Quantum bond vibrations in a C₂₀H₁₄⁺ skeleton with two six-membered rings, one seven-membered ring and one eight-membered ring

In a Su–Schrieffer–Heeger model without Coulomb terms, 19 π electrons in all, each of spin ½, move on 20 carbon atoms, bonded along 1–2–3–4–5–6–7–8–1, 4–15–14–13–12–5, 6–9–10–11–12, 13–20–19–18–17–16–14. The one-electron matrix h has −t on each of the 23 bonds, and each t is the coordinate of its own untruncated oscillator, with the potential (t − 1)²/κ and the quantum ω. In units of an unstrained bond's hopping, κ = 1 and ω = 0.2. Enclose the ground energy E, counted from the free oscillators' zero-point energy.

Bounds are rounded outwards (lower ones down, upper ones up), and both terms of a bond's energy are rounded so as to lower it. The tables' gaps come from the printed numbers.

At t = 1, det(x + h) = x²⁰ − 23x¹⁸ + 221x¹⁶ − 1161x¹⁴ − 2x¹³ + 3655x¹² + 28x¹¹ − 7090x¹⁰ − 148x⁹ + 8365x⁸ + 374x⁷ − 5671x⁶ − 466x⁵ + 1936x⁴ + 260x³ − 238x² − 46x + 1. The occupied Hückel levels are −2.506, −2.068, −1.824, −1.674, −1.426, −1.322, −1.233, −0.907, −0.518, −0.020, the last singly, which before rounding give −26.974. A Lewis structure that doubles 1–2, 3–4, 5–12, 6–9, 7–8, 10–11, 13–20, 14–15, 16–17, at t = 2, gives E ≤ −9·3 = −27.

At any geometry the electrons' energy is at least −tr|X| − μ, with X = h − μ, and tr|X| ≤ tr(A + XA⁻¹X)/2 for every matrix A > 0. That is quadratic in the t's, so H lies above a set of softened harmonic oscillators. For μ = 0 and a diagonal A, each atom adds −A/2. A bond gains −ct², with c the mean of 1/A on its two atoms, and its ground energy is −c/(1 − κc) + (ω/2)(√(1 − κc) − 1).
A = 2.5, as in McClelland's bound, gives E ≥ −20·1.25 − 23(0.6667 + 0.0226) = −40.8539. Better, take A = 2.4 on the 14 atoms with two bonds and 2.8 on the six atoms with three bonds:
ten bonds of type 2–2: c = 5/12, 1 − κc = 7/12, energy −0.7143 − 0.0237
eight bonds of type 2–3: c = 65/168, 1 − κc = 103/168, energy −0.6311 − 0.0217
five bonds of type 3–3: c = 5/14, 1 − κc = 9/14, energy −0.5556 − 0.0199
So E ≥ −(14·2.4 + 6·2.8)/2 − 10·0.738 − 8·0.6528 − 5·0.5755 = −40.6799.

From above, relaxing the bonds to t = 1 + κp, with p the bond order, moves the levels to −3.87, −3.28, −2.95, −2.69, −2.27, −2.08, −1.99, −1.48, −0.94, −0.06, at an elastic cost of 8.129. From the unrounded levels, that determinant gives E ≤ −35.057, and mixing in states with one phonon and one electron–hole pair gives E ≤ −35.254 (30 ms). The tables give upper minus lower bound relative to the upper bound's gain over Hückel, here 8.280. The choice A = |X|, with μ at the Fermi level, makes the inequality exact at one geometry, but here μ lies on the half-filled level, so |X| is singular. The first two rows are worked above, and the last bound is a separate certificate with a full matrix A.
A | E ≥ | gap
a number | −40.8539 | 68%
by number of bonds | −40.6799 | 66%
optimized (40 ms) | −36.247 | 12%

The optimized A leaves frequencies of 0.24 to 0.80 times ω. Against the determinant it loses 1.190, 26% of that in the potential's minimum and 74% in zero-point energy, while the phonon admixture gains 0.197. Uncertified:
bonds | relaxed t | mean t in the lower bound
1–2 | 1.65 | 1.59
1–8 | 1.52 | 1.56
2–3 | 1.66 | 1.68
3–4 | 1.50 | 1.46
4–5 | 1.38 | 1.41
4–15 | 1.68 | 1.66
5–6 | 1.53 | 1.50
5–12 | 1.61 | 1.58
6–7 | 1.38 | 1.43
6–9 | 1.66 | 1.62
7–8 | 1.78 | 1.71
9–10, 19–20 | 1.62 | 1.63
10–11 | 1.71 | 1.68
11–12 | 1.56 | 1.56
12–13 | 1.41 | 1.42
13–14 | 1.50 | 1.49
13–20 | 1.63 | 1.59
14–15 | 1.55 | 1.54
14–16 | 1.53 | 1.52
16–17 | 1.71 | 1.69
17–18 | 1.59 | 1.58
18–19 | 1.67 | 1.64

one change | range of relaxed t | E ≥, optimized A | E ≤ | gap
ω = 0.03 | as above | −35.460 | −35.091 | 4.5%
ω = 0.3 | as above | −36.673 | −35.336 | 16%
ω = 0.5 | as above | −37.469 | −35.480 | 23%
ω = 1 | as above | −39.264 | −35.763 | 40%
κ = 0.1 | 1.04 to 1.07 | −27.989 | −27.809 | 22%
κ = 0.2 | 1.08 to 1.14 | −28.938 | −28.642 | 18%
κ = 0.3 | 1.13 to 1.22 | −29.871 | −29.472 | 16%
κ = 1.2 | 1.43 to 1.96 | −38.052 | −36.904 | 12%
κ = 1.5 | 1.47 to 2.27 | −40.762 | −39.385 | 11%